The transverse-field Ising model on a polyhedron of 8 triangles and 5 quadrilaterals, at Γ = 0.5

With Pauli matrices on 11 sites, H = C − Γ Σ Xᵢ and C = Σ J ZᵢZⱼ over 22 bonds:
J = 2 on 2–11, 3–4, 4–5, 4–6, 5–10, 7–10, 8–11, 10–11
J = 1 on 1–2, 1–3, 1–5, 2–3, 5–6, 6–7, 7–8, 7–9, 8–9, 9–11
J = −1 on 2–5, 3–6, 3–8, 9–10
Bound the lowest energy E₀.

Bounds are rounded outwards (lower ones down, upper ones up), and the values g(b) are rounded down before they are summed. Errors come from the printed bounds.

C is least, −20, in 2 configurations, such as {2,3,5,6,8,9,10} down, which frustrates 2–3, 5–6, 5–10, 8–9. So −20 − 11×0.5 = −25.5 ≤ E₀ ≤ −20. Give each site half of its bonds' energy, of size at most ½Σ|J|. Xᵢ anticommutes with that, so E₀ ≥ −√(0.5² + 1.5²) − √(0.5² + 2²) − 4×√(0.5² + 2.5²) − 2×√(0.5² + 3²) − 3×√(0.5² + 3.5²) ≥ −30.531. That ignores frustration. Sharing out only 0.15C, and bounding the rest by C's minimum, E₀ ≥ −0.85×20 − √(0.5² + 0.225²) − √(0.5² + 0.3²) − 4×√(0.5² + 0.375²) − 2×√(0.5² + 0.45²) − 3×√(0.5² + 0.525²) ≥ −24.152.

No off-diagonal element is positive, so E₀ ≥ min Hψ/ψ over configurations, for any ψ > 0 (Barta). Take ψ = r^(C/2) with r = 0.655. If flipping site i raises C by 2bᵢ, then Hψ/ψ = Σ g(bᵢ) with g(b) = −b/2 − 0.5×0.655ᵇ, which is at least −3.526 at b = 7, −3.04 at 6, −2.561 at 5, −2.093 at 4, −1.641 at 3, −1.215 at 2, −0.828 at 1, −0.5 at 0, −0.264 at −1, −0.166 at −2, −0.28 at −3, −0.717 at −4, −1.648 at −5, −3.332 at −6, −6.167 at −7. The worst configuration at 9 of the 21 values of C:
C | configurations | down spins of the worst | Hψ/ψ
−20 | 2 | {2,3,5,6,8,9,10} | g(7) + g(6) + g(5) + g(4) + 5g(3) + g(2) + g(1) ≥ −21.468
−18 | 6 | {2,3,6,8,9,10} | 2g(7) + 2g(5) + g(4) + g(3) + 2g(2) + 2g(1) + g(−1) ≥ −20.258
−16 | 16 | {1,2,3,6,8,9,10} | 2g(7) + 2g(5) + g(3) + 3g(2) + g(1) + 2g(−1) ≥ −18.816
−6 | 142 | {1,4,7} | g(6) + g(5) + g(4) + 2g(3) + g(1) + g(0) + 3g(−1) + g(−7) ≥ −19.263
0 | 230 | {1,3,4,5,6,8,9,10} | g(5) + 3g(3) + g(2) + g(0) + 3g(−1) + g(−6) + g(−7) ≥ −19.49
6 | 158 | {2,3,8,9} | 2g(3) + g(2) + 2g(1) + g(0) + g(−1) + g(−2) + g(−5) + 2g(−7) ≥ −21.065
8 | 122 | {1,2,8,9} | g(3) + 3g(1) + 2g(0) + g(−1) + g(−3) + g(−5) + g(−6) + g(−7) ≥ −16.816
10 | 82 | {2,8,9} | 2g(3) + g(1) + g(0) + 2g(−1) + g(−2) + g(−3) + g(−6) + 2g(−7) ≥ −21.25
22 | 2 | {} | 2g(−2) + 4g(−3) + 3g(−5) + g(−6) + g(−7) ≥ −15.895
The other 12 values of C give at least −20.374, so Barta's bound is E₀ ≥ −21.468.

The eigenvector certifies −20.48942 ≤ E₀ ≤ −20.48941. It has mean X ≈ 0.18, and weight ≈ 0.89 on the 2 minima of C. Optimized Barta and Rayleigh bounds, with sizes counted after symmetry, and errors from that upper end relative to the 0.48941 that it gains below −20:
  log ψ ∝ C (1 parameter): −21.458 (198%) and −20.064 (87%)
  a weight per bond (22 parameters, 0.1 s): −20.601 (23%) and −20.416 (15%)
  + ZᵢZⱼ at distance 2 (47 parameters, 0.3 s): −20.510 (4.2%) and −20.477 (2.5%)
  + all ZᵢZⱼ (55 parameters, 0.2 s): −20.506 (3.4%) and −20.4805 (1.8%)
  + any function of each bᵢ (85 parameters, 1 s): −20.4913 (0.39%) and −20.4882 (0.25%)
Minimizing ⟨H⟩ subject only to ⟨O†O⟩ ≥ 0 needs no enumeration. It gives −21.649 (237%; 176 moments) with O spanned by 1 and single Paulis and −20.750 (53%; 522 moments, 0.1 s) with bond ZZ too.

The two simple lower bounds at other fields, each retuned, with wC shared out among the sites and the rest bounded by C's minimum:
Γ | w | anticommutation ≥ | r | Barta ≥ | E₀ ≤
0.25 | 0.1 | −22.10 | 0.59 | −20.56 | −20.12
1 | 0.3 | −28.31 | 0.732 | −24.00 | −21.95
3 | 0.95 | −44.89 | 0.8613 | −39.75 | −37.00
10 | 1 | −114.21 | 0.952 | −112.34 | −111.15